Three particles on a line with contact forces, of masses 4, 1 and 1

In the 1D continuum (ħ = 1), three particles with masses 4, 1 and 1 have
H = p₁²/8 + p₂²/2 + p₃²/2 − 3δ(x₁₂) − δ(x₁₃) − 2δ(x₂₃).
E is the bottom of the spectrum at zero total momentum, with no exchange symmetry imposed. Here xᵢⱼ = xᵢ − xⱼ.

Final and intermediate bounds are rounded outwards (lower ones down, upper ones up). Percentage gaps come from the printed bounds.

1. Pairs. If the momentum k is conjugate to a separation x, the lowest level of ak² − gδ(x) is −g²/(4a). A sum of such terms is at least the sum of their minima, and repulsions can be dropped. If each particle splits its kinetic energy equally among its pairs, they get a = 5/16, 5/16, 1/2, and E ≥ −(9/(5/16) + 1/(5/16) + 4/(1/2))/4 = −10.

2. Better shares. Each of these momenta is conjugate to its pair's separation, and is squared using p₁ + p₂ + p₃ = 0:
k₁₂ = p₁/3 − 2p₂/3, k₁₂² = p₁²/3 + 2p₂²/3 − 2p₃²/9
k₁₃ = p₁/5 − 0.8p₃, k₁₃² = p₁²/5 − 0.16p₂² + 0.8p₃²
k₂₃ = 0.3p₂ − 0.7p₃, k₂₃² = −0.21p₁² + 0.3p₂² + 0.7p₃²
The kinetic energy is at least 9k₁₂²/16 + 25k₁₃²/88 + 25k₂₃²/44, term by term:
p₁²: (1/3)(9/16) + 0.2·(25/88) − 0.21·(25/44) = 1/8
p₂²: (2/3)(9/16) − 0.16·(25/88) + 0.3·(25/44) = 1/2
p₃²: −(2/9)(9/16) + 0.8·(25/88) + 0.7·(25/44) = 1/2
So E ≥ −(9/(9/16) + 1/(25/88) + 4/(25/44))/4 = −6.64.

3. Local energy. The kinks of ψ = exp(−0.2(12|x₁₂| + 4|x₁₃| + 5|x₂₃|)) cancel every δ. With the particles in a given order, ψ decays along each gap at a rate that sums the coefficients across it. Let Q = Σ (change of rate at a particle)²/(its mass). With rates in units of 0.2, Hψ/ψ = −0.02Q. Up to symmetry the orders are
123: rates 16, 9; Q = 16²/4 + 7² + 9² = 194
132: rates 16, 17; Q = 16²/4 + 1² + 17² = 354
213: rates 17, 9; Q = 17² + 8²/4 + 9² = 386
By Barta's inequality the worst order, 213, gives E ≥ −0.02·386 = −7.72.

4. The same ψ as a trial state. An order's weight is its relative multiplicity (1 unless marked) over the product of its rates:
Σ weights = 1/144 + 1/272 + 1/153 = 7/408 ≤ 0.017157,
Σ weights·Q = 194/144 + 354/272 + 386/153 = 1055/204 ≥ 5.1715,
so E ≤ −0.02·5.1715/0.017157 ≤ −6.028.

Result: −6.64 ≤ E ≤ −6.028. Relative to the trial state's total binding, 6.028, the gaps are 65.9% (equal shares), 10.2% (tuned shares) and 28.1% (local energy). Orders equivalent to 213 hold 38.1% of ψ², and those equivalent to 123, with the largest weight, hold 40.5%.

The same argument bounds each pair of fragments. Their largest Q add up to one of these values, each shown for one split:
23 and 1: 5² + 5² = 50
13 and 2: 4²/4 + 4² = 20
12 and 3: 12²/4 + 12² = 180
So the break-up threshold is at least −0.02·180 = −3.6, and the cluster is bound by at least 2.428.

Second case. Three particles with masses 4, 1 and 1 have
H = p₁²/8 + p₂²/2 + p₃²/2 − 3δ(x₁₂) − 4δ(x₁₃) − 6δ(x₂₃).

1. Pairs. If each particle splits its kinetic energy equally among its pairs, they get a = 5/16, 5/16, 1/2, and E ≥ −(9/(5/16) + 16/(5/16) + 36/(1/2))/4 = −38.

2. Better shares. Each of these momenta is conjugate to its pair's separation, and is squared using p₁ + p₂ + p₃ = 0:
k₁₂ = 0.4p₁ − 0.6p₂, k₁₂² = 0.4p₁² + 0.6p₂² − 0.24p₃²
k₁₃ = 0.4p₁ − 0.6p₃, k₁₃² = 0.4p₁² − 0.24p₂² + 0.6p₃²
k₂₃ = 0.55p₂ − 0.45p₃, k₂₃² = −0.2475p₁² + 0.55p₂² + 0.45p₃²
The kinetic energy is at least 0.337k₁₂² + 0.424k₁₃² + 0.725k₂₃², term by term:
p₁²: 0.4·0.337 + 0.4·0.424 − 0.2475·0.725 ≤ 1/8
p₂²: 0.6·0.337 − 0.24·0.424 + 0.55·0.725 ≤ 1/2
p₃²: −0.24·0.337 + 0.6·0.424 + 0.45·0.725 ≤ 1/2
So E ≥ −(9/0.337 + 16/0.424 + 36/0.725)/4 ≥ −28.53.

3. Local energy. The kinks of ψ = exp(−0.2(12|x₁₂| + 16|x₁₃| + 15|x₂₃|)) cancel every δ. With rates in units of 0.2, Hψ/ψ = −0.02Q. Up to symmetry the orders are
123: rates 28, 31; Q = 28²/4 + 3² + 31² = 1166
132: rates 28, 27; Q = 28²/4 + 1² + 27² = 926
213: rates 27, 31; Q = 27² + 4²/4 + 31² = 1694
By Barta's inequality the worst order, 213, gives E ≥ −0.02·1694 = −33.88.

4. The same ψ as a trial state.
Σ weights = 1/868 + 1/756 + 1/837 = 43/11718 ≤ 0.0036696,
Σ weights·Q = 1166/868 + 926/756 + 1694/837 ≥ 4.5920,
so E ≤ −0.02·4.5920/0.0036696 ≤ −25.02.

Result: −28.53 ≤ E ≤ −25.02. Relative to the trial state's total binding, 25.02, the gaps are 51.9% (equal shares), 14.0% (tuned shares) and 35.4% (local energy). Orders equivalent to 213 hold 32.6% of ψ², and those equivalent to 132, with the largest weight, hold 36.0%.

The same argument bounds each pair of fragments. Their largest Q add up to one of these values, each shown for one split:
23 and 1: 15² + 15² = 450
13 and 2: 16²/4 + 16² = 320
12 and 3: 12²/4 + 12² = 180
So the break-up threshold is at least −0.02·450 = −9, and the cluster is bound by at least 16.02.